Quantum free energy of scalar vibrations on the dice lattice with two types of bond at T = 1/4

The infinite dice lattice has sites A, B and C in each cell (r₁,r₂). With a bare letter meaning cell 0, the bonds of type 1 are the translates of A–B, A–B(−1,0), A–B(0,−1), B–C and B–C(−1,0); those of type 2 are the translates of B–C(0,−1). Each site has one displacement u, with mass 1. Bonds have energy ½κ(u − u′)², with κ = 1 on type 1 and 2 on type 2. With ħ and Boltzmann's constant 1, bound W, the excess of the quantum over the classical free energy per mode.

Bounds are rounded outwards (lower ones down, upper ones up), and the gaps between them come from the printed numbers. The factor by which the site weights grow is rounded up to a multiple of 1/2.

W is the mean of g = T ln(sinh y/y), y = 2√x, over the eigenvalues x = ω² of D, the matrix of force constants. As a sum of T ln(1 + x/ν²) over Matsubara frequencies ν, g(x) has derivatives of alternating sign. The absolute entries of D map the site weights (2, 5, 3) to (21, 53, 32), at most 11 times as much, so x ≤ 11.

Summing the squares in a row of Dᵏ gives the diagonal of D²ᵏ.
At A, D²: 3² + 3×1² = 12; D⁴: 12² + 3×10² + 2×3² + 2×2² + 8×1² = 478; D⁶: 94² + 2×93² + 66² + 2×42² + 2×28² + 2×14² + 6×13² + 6² + 2×5² + 4×3² + 2×2² = 37122.
At B, D²: 7² + 2² + 5×1² = 58; D⁴: 58² + 22² + 2×11² + 3×10² + 4×3² + 2×2² = 4434; D⁶: 502² + 210² + 2×110² + 94² + 2×93² + 4×53² + 2×35² + 2×7² + 4×6² + 2×5² + 6×3² + 4×2² = 360486.
At C, D²: 4² + 2² + 2×1² = 22; D⁴: 2×22² + 2×11² + 2×3² + 6×2² + 4×1² = 1256; D⁶: 210² + 154² + 2×110² + 2×42² + 4×30² + 2×28² + 2×15² + 2×14² + 2×7² + 3×6² + 2×3² + 2×2² = 101786.

For k = 0, 1, …, the moments mₖ = ⟨xᵏ⟩ begin 1, 14/3, 92/3, 722/3, 2056, 54884/3, 499394/3, 1537312. The means of (11 − x)xᵏ begin 19/3, 62/3, 290/3, 1774/3, 12964/3, 104330/3.

A Gauss, Radau or Lobatto rule replaces the spectrum by a few weighted nodes with the same moments up to order K, fixing none, one or both ends of x's range as nodes. The others are the roots of a polynomial that is orthogonal under the weight which vanishes at those ends. The rule integrates a Hermite interpolant of g, whose remainder has one sign, so rules with a node at 0 give lower bounds and the others upper bounds.
K = 1: Lobatto gives (19/33) g(0) + (14/33) g(11), so W ≥ 0.429.
   Gauss gives g(14/3), so W ≤ 0.541.
K = 2: Radau gives (20/69) g(0) + (49/69) g(46/7), so W ≥ 0.496.
   Radau gives (361/441) g(62/19) + (80/441) g(11) ≈ 0.3345 + 0.1836, so W ≤ 0.519.
K = 3: Lobatto gives (833/4785) g(0) + 0.69883 g(145/31) + (137/1078) g(11) ≈ 0 + 0.3787 + 0.1286, so W ≥ 0.5073.
   Gauss, from the roots of 40x² − 439x + 822, gives 0.632720 g(2.39515) + 0.36728 g(8.5799) ≈ 0.20092 + 0.31194, so W ≤ 0.5129.
K = 4: Radau, from the roots of 411x² − 4982x + 11543, gives 0.077767 g(0) + 0.61802 g(3.120) + 0.304217 g(9.00166) ≈ 0 + 0.24360 + 0.26737, so W ≥ 0.5109.
   Radau, from the roots of 833x² − 7863x + 12944, gives 0.5570 g(2.124) + 0.3771 g(7.315) + 0.06590 g(11) ≈ 0.1600 + 0.2855 + 0.0667, so W ≤ 0.5122.
K = 5: Lobatto, from the roots of 6472x² − 72327x + 153121, gives 0.05975 g(0) + 0.59381 g(2.8376) + 0.31145 g(8.3378) + 0.03499 g(11) ≈ 0 + 0.21675 + 0.25915 + 0.03541, so W ≥ 0.51131.
   Gauss, from the roots of 2693x³ − 40546x² + 162362x − 162394, gives 0.336335 g(1.51696) + 0.400047 g(4.30485) + 0.263618 g(9.23426) ≈ 0.072427 + 0.203345 + 0.235927, so W ≤ 0.51170.
K = 6: Radau, from the roots of 81197x³ − 1508035x² + 8356460x − 12915439, gives 0.048285 g(0) + 0.543863 g(2.57974) + 0.20317 g(6.485) + 0.204685 g(9.50764) ≈ 0 + 0.183629 + 0.140800 + 0.187008, so W ≥ 0.51143.
   Radau, from the roots of 100635x³ − 1322269x² + 4246479x − 3071062, gives 0.1900860 g(1.02460) + 0.4979344 g(3.42920) + 0.2883453 g(8.68546) + 0.02363430 g(11) ≈ 0.02891 + 0.21169 + 0.24705 + 0.02392, so W ≤ 0.51157.

Gaps are relative to the last row's midpoint, W ≈ 0.512, and some odd K are skipped.
K | W ≥ | W ≤ | gap/W
6 | 0.51143 | 0.51157 | 0.027%
7 | 0.511484 | 0.511531 | 0.0092%
8 | 0.511510 | 0.511524 | 0.0027%
10 | 0.5115154 | 0.5115172 | 0.00035%
12 | 0.51151635 | 0.51151654 | 3.7×10⁻⁵%
These rules and 20 exact moments took 0.06 s. The Wigner–Kirkwood series begins 7/9 − 92/135 + 11552/8505 − 16448/4725 ≈ −2.027, with growing terms from the second on. At K = 8, knowing only x ≤ 22 gives W ≤ 0.511528, and having no ceiling W ≤ 0.511531, which multiply the gap by 1.3 and 1.5.

Doubling the mass of every C changes the moments to 1, 4, 74/3, 183, 4363/3, …, and K = 12 then gives 0.44692673 ≤ W′ ≤ 0.44692681. The reduced isotopic partition-function ratio r per C has ln r = 3(W − W′)/T, so 0.7750744 ≤ ln r ≤ 0.7750778, where Bigeleisen and Mayer's first-order formula gives 1.33.